The Hartree–Fock weight in LiSe, from energy moments

LiSe has a bond of 2.28 Å, with z pointing from Li to Se. Ĥ is the Coulomb Hamiltonian of 7 electrons (30 more are frozen) in 9 orbitals: 8σ² 9σ² 4π³ of Hartree–Fock (ROHF) in cc-pVTZ, and the 5 virtual combinations with the largest summed exchange integrals with them. Its rounded integrals define a finite-basis problem, not the continuum one. Energies are in mEh, with totals counted from E(ROHF) = −2407.370 Eh. The spin-averaged Fock levels are 8σ −770 (86% on Se), 9σ −320 (93% on Se), 4π −290/−146, 10σ 928, 5π 934/946 and 2δ 984/986. Percentages are uncertified weights of orbitals on atoms and, below, of vectors in excitations i → a of the ROHF determinant (only the largest are listed).

ψ is the lowest of 1512 ²B₂ states (in C₂v), with energy E₀. Bound w = |⟨Φ|ψ⟩|², for the ROHF determinant Φ, from its Lanczos coefficients a_k (diagonal) and b_k, which encode its energy moments, and a sharp floor under the second level. Bounds are rounded outwards. Widths are taken from the printed bounds; other table entries, intermediate steps and diagnostics use unrounded values.

As exceptions, (V/D)², the share of the variance and the share of the slack come from the printed numbers.

The second ²B₂ level (80% 4π → 5π), rounded down, is β = 761. A verified Cholesky factorization of Ĥ − β plus a rank-one term proves that only ψ lies below it (this step needs the whole matrix, and is not timed below). So w is Φ's whole weight below 761. These are the heaviest excitations in ψ, each with the norm V and mean energy D of its part of ĤΦ, and the first-order weight (V/D)² (all uncertified):
excitation | coupling V | energy D | (V/D)² | weight in ψ
8σ → 2δ | 118 | 1498 | 0.0062 | 0.0053
9σ 4π → 5π 2δ | 150 | 2009 | 0.0056 | 0.0043
9σ 4π → 10σ 5π | 147 | 2010 | 0.0053 | 0.0040
4π² → 2δ² | 132 | 2018 | 0.0043 | 0.0032
8σ 9σ → 4π 5π | 83 | 1432 | 0.0034 | 0.0026

Their V² make up 65% of the variance, b₁² = 357.10². With a₁ = 0, Cantelli's inequality gives w ≥ 761²/(761² + 357.10²) ≈ 0.819. Next, a₂ = 2168.69, so the Ritz values are 1084.345 ∓ √(1084.345² + 357.10²) = −57.29 and 2225.98. As E₀ is below the first, averaging (Ĥ − 2225.98)² in Φ gives w ≤ (357.10² + 2225.98²)/2283.27² ≈ 0.975 (Gauss). For the other side, the pivots of the Lanczos matrix minus β start from d₁ = −761, with d₂ = 2168.69 − 761 + 357.10²/761 = 1575.3. Closing the chain with a* = β + b₂²/d₂ = 761 + 560.63²/1575.3 = 960.5 makes β an eigenvalue, with the levels −66.1, 761 and 2434.3 (Gauss–Radau) and the lowest eigenvector (1, −0.1852, 0.1011). No spectrum with these moments has less weight below β (Chebyshev–Markov–Stieltjes), so w ≥ 1/(1 + 0.1852² + 0.1011²) ≈ 0.957.

Repeating this for 6 steps (11 ms to find a_k and b_k), the lowest levels also enclose E₀ (Lehmann, Ritz). The last column uses the uncertified w = 0.97092:
k | a_k | b_k | d_k | a* | E₀ ≥ | E₀ ≤ | w ≥ | w ≤ | width/(1 − w)
1 | 0 | 357 | −761 | 593 | −167.6 | 0 | 0.819 | 1 | 6.2
2 | 2169 | 561 | 1575 | 961 | −66.2 | −57.2 | 0.957 | 0.975 | 0.62
3 | 3267 | 1233 | 2307 | 1420 | −61.0 | −59.7 | 0.9689 | 0.9721 | 0.11
4 | 3040 | 1263 | 1620 | 1746 | −60.44 | −60.20 | 0.97038 | 0.97115 | 0.026
5 | 4381 | 1449 | 2635 | 1557 | −60.314 | −60.277 | 0.97080 | 0.97096 | 0.0055
6 | 4458 | 1488 | 2901 | 1524 | −60.2927 | −60.2873 | 0.970900 | 0.970926 | 0.00089

At k = 3, 63% of the slack is in the lower bound, whose spectrum puts 0.0060 at 761. The true second level has 2.4×10⁻⁷, and the heaviest excited levels have 0.0041 at 1469 (54% 8σ → 2δ), 0.010 at 2175 (32% 9σ 4π → 5π 2δ) and 0.0033 at 2177 (36% 8σ 4π → 5π 2δ), uncertified. Lowering β to 350 or 104 would leave w ≥ 0.9628 or 0.928. Knowing E₀ = −60.29 would give Eckart's w ≥ 761/821.29 ≈ 0.926, and Gordon's w ≤ 1/(1 + (60.29/357.10)²) ≈ 0.973, and then [0.9688, 0.9712] at k = 2, [0.97060, 0.97095] at k = 3 and [0.970859, 0.970922] at k = 4.

Varying Li–Se, with new orbitals each time:
Li–Se | b₁ | a₂ | b₂ | β | w ≥ (Cantelli) | w at k = 2 | w later | heaviest excitation
2.00 Å | 361 | 2187 | 566 | 765 | 0.817 | [0.957, 0.975] | [0.9687, 0.9719] at k = 3 | 0.52% 8σ → 2δ
2.28 Å | 357 | 2169 | 561 | 761 | 0.819 | [0.957, 0.975] | [0.9689, 0.9721] at k = 3 | 0.53% 8σ → 2δ
2.70 Å | 353 | 2156 | 557 | 759 | 0.822 | [0.957, 0.976] | [0.9692, 0.9724] at k = 3 | 0.55% 8σ → 2δ
3.10 Å | 350 | 2154 | 556 | 758 | 0.824 | [0.958, 0.976] | [0.9696, 0.9727] at k = 3 | 0.57% 8σ → 2δ
3.60 Å | 348 | 2157 | 555 | 764 | 0.828 | [0.959, 0.976] | [0.9700, 0.9731] at k = 3 | 0.57% 8σ → 2δ